XY network of six spins with a mode that stretches two bonds

With Pauli matrices X, Y, Z, and no cut-off on the quanta, whose energy is the unit,
H = h + a†a + gV(a + a†), g = 0.3,
h = 0.25(Z₁ + Z₂ + Z₃ + Z₄ + Z₅ + Z₆) − 0.25(X₁X₂ + Y₁Y₂ + X₁X₄ + Y₁Y₄ + X₂X₃ + Y₂Y₃ + X₂X₄ + Y₂Y₄ + X₂X₅ + Y₂Y₅ + X₂X₆ + Y₂Y₆ + X₃X₄ + Y₃Y₄ + X₄X₅ + Y₄Y₅ + X₄X₆ + Y₄Y₆),
V = X₁X₄ + Y₁Y₄ + X₂X₆ + Y₂Y₆.
Enclose the lowest energy E.

Bounds, which may include a small safety margin, are rounded outwards (lower ones down, upper ones up). Gaps come from the printed numbers.

h has the lowest level −3.000. With |A|² = A†A, dropping |a + gV|² leaves h − 0.09V² ≥ −3.823, where
V² = 4 − 2(Z₁Z₄ + Z₂Z₆) + 2(X₁X₂X₄X₆ + X₁Y₂X₄Y₆ + Y₁X₂Y₄X₆ + Y₁Y₂Y₄Y₆).
The bound ignores the commutators
C = [h, V] = 0.5i(X₁Y₂Z₄ − Y₁X₂Z₄ − Z₁X₂Y₄ + Z₁Y₂X₄ − X₁Z₂Y₆ + Y₁Z₂X₆ + X₁Y₃Z₄ − Y₁X₃Z₄ + X₁Z₄Y₅ − Y₁Z₄X₅ + X₁Z₄Y₆ − Y₁Z₄X₆ − Z₂X₃Y₆ + Z₂Y₃X₆ + X₂Y₄Z₆ − Y₂X₄Z₆ − Z₂X₄Y₆ + Z₂Y₄X₆ − Z₂X₅Y₆ + Z₂Y₅X₆),
D = [V, C] = 2(X₁X₂ + Y₁Y₂ + X₂X₄ + Y₂Y₄ + X₄X₆ + Y₄Y₆) + X₂X₃ + Y₂Y₃ + X₂X₅ + Y₂Y₅ + X₃X₄ + Y₃Y₄ + X₄X₅ + Y₄Y₅ − 2(X₁X₂Z₄Z₆ + X₁Z₂Z₄X₆ + Y₁Y₂Z₄Z₆ + Y₁Z₂Z₄Y₆ + Z₁Z₂X₄X₆ + Z₁Z₂Y₄Y₆),
C†C = 5 − 0.5(Z₁Z₂ − X₁X₃ − Y₁Y₃ + Z₁Z₃ − X₁X₅ − Y₁Y₅ + Z₁Z₅ − X₂X₃ − Y₂Y₃ − X₂X₅ − Y₂Y₅ − X₃X₄ − Y₃Y₄ − X₃X₆ − Y₃Y₆ + Z₃Z₆ − X₄X₅ − Y₄Y₅ + Z₄Z₆ − X₅X₆ − Y₅Y₆ + Z₅Z₆) + X₁X₄ + Y₁Y₄ + X₂X₆ + Y₂Y₆ + X₃X₅ + Y₃Y₅ − 2(Z₁Z₆ + Z₂Z₄) + 0.5(X₁X₂X₃X₄ + X₁Y₂X₃Y₄ − X₁Z₂X₃Z₄ + Y₁X₂Y₃X₄ + Y₁Y₂Y₃Y₄ − Y₁Z₂Y₃Z₄ + X₁X₂X₄X₅ + X₁Y₂Y₄X₅ − X₁Z₂Z₄X₅ + Y₁X₂X₄Y₅ + Y₁Y₂Y₄Y₅ − Y₁Z₂Z₄Y₅ + X₁X₂Y₄Y₆ + Y₁Y₂X₄X₆ + X₂X₃X₄X₆ + X₂Y₃X₄Y₆ + Y₂X₃Y₄X₆ + Y₂Y₃Y₄Y₆ − Z₂X₃Z₄X₆ − Z₂Y₃Z₄Y₆ + X₂X₄X₅X₆ + X₂X₄Y₅Y₆ + Y₂Y₄X₅X₆ + Y₂Y₄Y₅Y₆ − Z₂Z₄X₅X₆ − Z₂Z₄Y₅Y₆) + 2.5(X₁X₂X₄X₆ + Y₁Y₂Y₄Y₆) + 2(X₁Y₂Y₄X₆ + Y₁X₂X₄Y₆ + Z₁Z₂Z₄Z₆) − X₁Z₂X₄Z₆ + X₁Z₂Z₄X₆ − Y₁Z₂Y₄Z₆ + Y₁Z₂Z₄Y₆ − Z₁X₂Z₄X₆ − Z₁Y₂Z₄Y₆ − 0.5(X₁Z₂X₃Z₄Y₅Y₆ + X₁Z₂Y₃Z₄X₅Y₆ + Y₁Z₂X₃Z₄Y₅X₆ + Y₁Z₂Y₃Z₄X₅X₆) + X₁Z₂Y₃Z₄Y₅X₆ + Y₁Z₂X₃Z₄X₅Y₆.

Eigenstates have ⟨[H, Va]⟩ = ⟨(C − V)a − gV²⟩ = 0. Adding cg times this and its adjoint turns the square into |a + g(1 − c)V − gcC|², and leaves h − g²[(1 + c²)V² − c(1 − c)D + c²C†C]. Its lowest level, a lower bound on E for any c, is at least −3.778 at c = 0.05, −3.753 at 0.1, −3.750 at 0.15, −3.766 at 0.2 and −3.804 at 0.25 (near the best of eleven values tried, 20 ms in all). For c = 0.15 the operator is
h − 0.092025V² + 0.011475D − 0.002025C†C.

The adiabatic bound works with the coordinate q = (a + a†)/2 instead. The zero-point energy of an oscillator of frequency κ gives a†a ≥ (1 − κ²)q² − (1 − κ)/2, and what is left can be minimized at each q. The lowest level of h + 0.6qV is concave in q, so it lies above its chords, and its slope is at most 2.4 in size. At q = −1.4, −1.2, …, 1.4 it is at least −5.453, −5.045, −4.652, −4.276, −3.921, −3.588, −3.281, −3.001, −2.749, −2.531, −2.365, −2.319, −2.495, −2.828, −3.225. With κ = 0.25 the worst piece is −2.687 + 1.965q + 0.9375q² − 0.375, at q ≈ −1.048, so E ≥ −4.092. A finer and wider grid gives −4.090 at κ = 0.25, and a coherent state at q = −0.95 gives E ≤ −3.653.

Ritz gives −3.405 with 1 quantum, −3.580 with 2, −3.684 with 4 and −3.696271 with 8. From below, E ≥ x if every 64×64 pivot Fₙ = h + n − x − (n + 1)g²VFₙ₊₁⁻¹V is positive, where a completed square shows Fₙ ≥ n/2 for large n. With that and Ritz at 19 quanta, E is in [−3.6962897, −3.6962896] (0.1 s). Relative to the shift from h's level (≈ 0.696) the gaps are 18% (square), 7.7% (commutator) and 57% (adiabatic).

uncertified means | h | V² | D | C†C
lowest level at c = 0 | −2.83 | 11.02 | 12.42 | 20.20
at c = 0.15 | −2.79 | 11.35 | 11.48 | 20.28
Ritz state, with ⟨a†a⟩ ≈ 0.88 | −2.75 | 11.44 | 10.94 | 20.44

As g varies, with the lower bounds on the left:
g | square | commutator (c) | adiabatic (κ) | E | coherent state
0.075 | −3.042 | −3.036 (0.15) | −3.181 (0.82) | [−3.033, −3.032] | −3.028
0.15 | −3.174 | −3.151 (0.15) | −3.401 (0.6) | [−3.137, −3.136] | −3.121
0.225 | −3.421 | −3.372 (0.15) | −3.684 (0.4) | [−3.340, −3.339] | −3.308
0.3 | −3.823 | −3.750 (0.15) | −4.090 (0.25) | [−3.697, −3.696] | −3.653
0.45 | −5.251 | −5.164 (0.1) | −5.561 (0.1) | [−5.105, −5.104] | −5.080
0.6 | −7.566 | −7.500 (0.05) | −7.939 (0.05) | [−7.459, −7.458] | −7.448